Bounds from concavity in the Hubbard model on the martini lattice at n = 1

Spin-½ electrons move on an infinite two-dimensional lattice with sites A, B, C and D in each cell. Each cell's bonds, with the far end's cell offset in brackets, are of two types:
  α (spokes): A–B, C–A(1,0), D–A(0,1)
  β (triangles): B–C, B–D, C–D
Each site has three bonds.

  H = −Σ_bonds t T_ij + Σ_sites U d_i,

with T_ij = Σ_σ (c†_iσ c_jσ + h.c.), n_i = n_i↑ + n_i↓ and d_i = n_i↑ n_i↓. Here t = 1 and U = 4. There is n = 1 electron per site, and e is the ground-state energy per site. What do energy bounds at other values of U prove about w = ⟨∂H/∂U⟩ per site, in any ground state at U = 4?

Bounds on e and w are rounded outwards (lower ones down, upper ones up). Gaps come from the printed numbers.

Here w = 0.25⟨d_i on A⟩ + 0.75⟨d_i on B, C and D⟩, averaged over equivalent terms. The ground state at U = 4 is a trial state at any other U, so e(U) ≤ e(4) + (U − 4)w. A lower bound at a larger U therefore limits w from below, and one at a smaller U from above.

Lower bounds come from Anderson's argument. In a symmetry-averaged state equivalent terms have equal means, so one cell of H − μ Σ n_i has the same mean as any cluster operator h with the same total coefficient for each type of term. That mean is at least the lowest level of h over all particle numbers. The equivalent sites are B ~ C ~ D. The coefficients are optimized on the sites A00 B00 C00 D00, and then on B01 C01 D01 B10 C10 D10 A11 B11, there with T_ij and S_i·S_j allowed on further pairs (S_i the spin at i), in 23 s a point. Sites are named by position, so B10 is site B of cell (1,0). Upper bounds are from mean-field states or strips in matrix-product states of bond dimension up to 64. The gap between the two is given relative to the energy that the upper bound gains over uncorrelated sites, filled at random so as to minimize just the on-site terms. These have energy 0.

At U = 4, with sites numbered from 1 as listed, the coefficients on four sites, at μ = 1.92, round to
  h = −3 T_12 − 2.89(T_23 + T_24)/2 − 0.11 T_34 + 4 d_1 + 12 d_2 − 1.92 n_1 − 5.53 n_2 − 0.23(n_3 + n_4)/2.
With 0, 1, 2, … electrons the lowest levels are about 0.00, −7.66, −11.61, −11.927, −11.932, −11.937, −11.936, −7.74, 0.64. The proved minimum gives e ≥ [−11.9374 + 1.92 × 4]/4 ≥ −1.065. A separate certificate, not shown, has less rounded coefficients, and its own minimum over all particle numbers gives −1.063.

At U = 8, the coefficients on four sites, at μ = 3.9, round to
  h = −3 T_12 − 2.87(T_23 + T_24)/2 − 0.13 T_34 + 8 d_1 + 23.61 d_2 + 0.39(d_3 + d_4)/2 − 3.9 n_1 − 11.38 n_2 − 0.32(n_3 + n_4)/2.
The levels are about 0.00, −12.73, −17.81, −18.233, −18.252, −18.17, −18.01, −12.69, 0.80. The proved minimum gives e ≥ [−18.2521 + 3.9 × 4]/4 ≥ −0.664. A separate certificate with less rounded coefficients gives −0.663.

The table's other lower bounds, including all those on 8 sites, come from separate certificates that are not shown. Unless stated otherwise, what follows uses the better lower bound in each row.
U | lower bound, 4 sites | lower bound, 8 sites | upper bound | gap
0 | −1.834 | −1.577 | – | –
1 | −1.599 | −1.340 | – | –
2 | −1.393 | −1.133 | −1.015 | 12%
3 | −1.215 | −0.956 | – | –
4 | −1.063 | −0.806 | −0.640 | 26%
6 | −0.828 | −0.586 | – | –
8 | −0.663 | −0.448 | −0.362 | 24%
12 | −0.462 | −0.298 | – | –
16 | −0.350 | −0.223 | – | –

The chords from U = 4 are:
  to 0: w ≤ (−0.640 + 1.577)/4 ≤ 0.235
  to 1: w ≤ (−0.640 + 1.340)/3 ≤ 0.234
  to 2: w ≤ (−0.640 + 1.133)/2 ≤ 0.247
  to 3: w ≤ (−0.640 + 0.956) ≤ 0.316
  to 6: w ≥ (−0.586 + 0.640)/2 ≥ 0.027
  to 8: w ≥ (−0.448 + 0.640)/4 ≥ 0.048
  to 12: w ≥ (−0.298 + 0.640)/8 ≥ 0.042
  to 16: w ≥ (−0.223 + 0.640)/12 ≥ 0.034
So 0.048 ≤ w ≤ 0.234, from U = 8 and 1. The trial state has 0.118 (uncertified). With four sites the range is 0.024 to 0.299. The short chord to 6 is not the best, and over so small a step the gap 0.166 amounts to 0.083 in w.

At U = 2 the best chords go to 6 and 0: w ≥ (−0.586 + 1.015)/4 ≥ 0.107 and w ≤ (−1.015 + 1.577)/2 ≤ 0.281, against 0.253 in the trial state.
At U = 8 the best chords go to 16 and 4: w ≥ (−0.223 + 0.362)/8 ≥ 0.017 and w ≤ (−0.362 + 0.806)/4 ≤ 0.111, against 0.040 in the trial state.
These two ranges overlap, so they do not prove that w changes at all. Concavity also fills in the table: e(5) is at least the average of −0.806 and −0.586, so at least −0.696, and at most −0.640 + 1 × (0.234) ≤ −0.406.